Magnetization curves of an Ising model on the hcp lattice, with J₁, J₁′, J₂ and J₄

The infinite hcp lattice consists of the integer points (x, y, z) with x − y ≡ 0 mod 3 for even z and x − y ≡ 1 mod 3 for odd z, with metric R² = x² + xy + y² + 2z². Each site has a spin σ = ±1, and H = Σ J σᵢσⱼ, counting each pair once, with couplings labelled by symmetry class.

class | R² | example | pairs per site
1 | 3 | (0,0,0) to (1,1,0), Δz = 0 | 3
1′ | 3 | (0,0,0) to (1,0,1), Δz = ±1 | 3
2 | 6 | (0,0,0) to (0,2,1) | 3
4 | 9 | (0,0,0) to (2,1,1), Δz = ±1 | 6

Bound the least energy per site E₀ at each magnetization M from 0 to 1/2, for (J₁, J₁′, J₂, J₄) = (8, 3, 6, 5).

With spatial averages M = ⟨σ⟩ and C = ⟨σᵢσⱼ⟩, the energy per site is E = 3J₁C₁ + 3J₁′C₁′ + 3J₂C₂ + 6J₄C₄. An inequality that holds in every state of a small cluster can be averaged over all the cluster's symmetry images. That makes it a linear constraint on these moments in any configuration, periodic or not. Below, a, b, c, … are the values on a cluster's sites, in order, and brackets give the classes of their pairs. Coexisting domains of two structures attain the chord between their points (M, E). Kanamori's method proves a chord to be E₀ by writing E minus the chord as a sum of nonnegative terms.

For (8, 3, 6, 5), E = 24C₁ + 9C₁′ + 18C₂ + 30C₄. A search of periodic cells suggests these structures, with moments (M, C₁, C₁′, C₂, C₄):
I: σ = −1 only where z ≡ 1 mod 2 (2-site cell); (0, 1, −1, −1, −1); E = −33
II: σ = −1 only where 2x + 3z ≡ 0, 2 mod 6 (6-site cell); (1/3, 1/3, −1/3, −1/3, −1/3); E = −11
III: σ = −1 only at (2,−1,0), (0,0,0), (4,1,0), (3,3,0), (−2,4,0), (−1,5,0), (1,0,1), (3,2,1), (−1,4,1), with periods (0,0,2), (8,−1,0), (1,7,0) (38-site cell); (10/19, 3/19, 9/19, 1/19, 1/19); E = 201/19

On the pair a (0,0,0), b (2,1,1) [in class 4], L₁ = ⟨(1−a)(1−b)⟩ = 1 − 2M + C₄ ≥ 0.
On (0,0,0), (0,2,1) [in class 2], L₂ = ⟨(1−a)(1−b)⟩ = 1 − 2M + C₂ ≥ 0.
On the rectangle a (2,−1,0), b (0,0,0), c (2,1,1), d (0,2,1) [ab, cd in class 1; ac, bd in 2; ad, bc in 4], ⟨(a+b+c+d−1)²⟩ = 5 − 8M + 4C₁ + 4C₂ + 4C₄ ≥ 1, as the sum is odd, so L₃ = 1 − 2M + C₁ + C₂ + C₄ ≥ 0.
On the tetrahedron a (0,0,0), b (−2,1,0), c (1,0,1), d (0,2,1) [ab, cd in 1; ac in 1′; ad in 2; bc, bd in 4], ⟨(a+b+c+d−1)²⟩ = 5 − 8M + 4C₁ + 2C₁′ + 2C₂ + 4C₄ ≥ 1, so L₄ = 2 − 4M + 2C₁ + C₁′ + C₂ + 2C₄ ≥ 0.
Chord I–II is exact, as E − (66M − 33) = 6L₁ + 3L₂ + 6L₃ + 9L₄ ≥ 0.
On a (2,−1,0), b (0,0,0), c (3,0,0), d (−1,2,0), e (1,0,1), f (2,1,1), g (0,2,1), k (1,3,1), add these lines, whose means follow the arrows:
  −(a + b) − 5(c + d) − 6(e + f + g + k) → −36M
  2(ef + eg + fg + fk + gk) + ac + bd → 12C₁
  cf + dg → 2C₁′
  2(ce + de) → 4C₂
  2(cg + ck + df + dk) + ag + bf → 10C₄
  2ek − (ad + bc) → 0, in a further class 4′, with R² = 9
Over 2⁸ states the least sum is −16, so L₅ = 8 − 18M + 6C₁ + C₁′ + 2C₂ + 5C₄ ≥ 0.
On a (2,−1,0), b (0,0,0), c (−2,1,0), d (1,1,0), e (−1,2,0), f (0,3,0), g (0,−1,1), k (1,0,1), l (−1,1,1), m (2,1,1), o (0,2,1), p (−2,3,1), add:
  −8(a + c + f + g + m + p) − 12(b + d + e + k + l + o) → −120M
  2(ab + ad + bc + bd + be + ce + de + df + ef + gk + gl + kl + km + ko + lo + lp + mo + op) → 36C₁
  2(ak + bg + bk + bl + cl + dk + dm + do + el + eo + ep + fo) → 24C₁′
  2(bo + dl + ek) + ag + am + cg + cp + fm + fp → 12C₂
  2(al + ao + bm + bp + ck + co + dg + dp + eg + em + fk + fl) → 24C₄
Over 2¹² states the least sum is −48, so L₆ = 4 − 10M + 3C₁ + 2C₁′ + C₂ + 2C₄ ≥ 0.
On the sites of L₆, add:
  −7(a + c + f + g + m + p) − 18(b + d + e + k + l + o) → −150M
  5(bd + be + de + kl + ko + lo) + 2(ab + ad + bc + ce + df + ef + gk + gl + km + lp + mo + op) → 54C₁
  3(bk + bl + dk + do + el + eo) + ak + bg + cl + dm + ep + fo → 24C₁′
  7(bo + dl + ek) + ag + am + cg + cp + fm + fp → 27C₂
  3(al + ao + bm + bp + ck + co + dg + dp + eg + em + fk + fl) → 36C₄
Over 2¹² states the least sum is −61, so L₇ = 61 − 150M + 54C₁ + 24C₁′ + 27C₂ + 36C₄ ≥ 0.
Chord II–III is not proved: E − ((1230/11)M − 1658/33) = (551/44)L₁ + (1421/176)L₂ + (65/44)L₅ + (105/88)L₆ + (113/528)L₇ ≥ 0 falls 65/33 short, at moments (1/2, 1/9, 1/3, 0, 0) for which no structure was found.

So in a field, with energy E − hM, M = 0 for 0 < h < 66. This leaves out the structures next to an unproved chord. A linear program at fixed M also bounds E₀, starting from the range that the one-site moment leaves each term alone (Fréchet's inequalities). The table gives its bound at the M of I and II as larger clusters are admitted, and the worst gap there, relative to the 33 by which I beats a random arrangement with the same M, which has E = 0.

M | 0 | 1/3 | gap
each term alone (Fréchet) | −81 | −27 | 145%
plus L on ≤ 4 sites | −33 | −11 | 0
plus L on ≤ 8 sites | −33 | −11 | 0
plus L on ≤ 12 sites | −33 | −11 | 0

The searches whose results were kept took 0.5 s, with candidate clusters and inequalities already listed.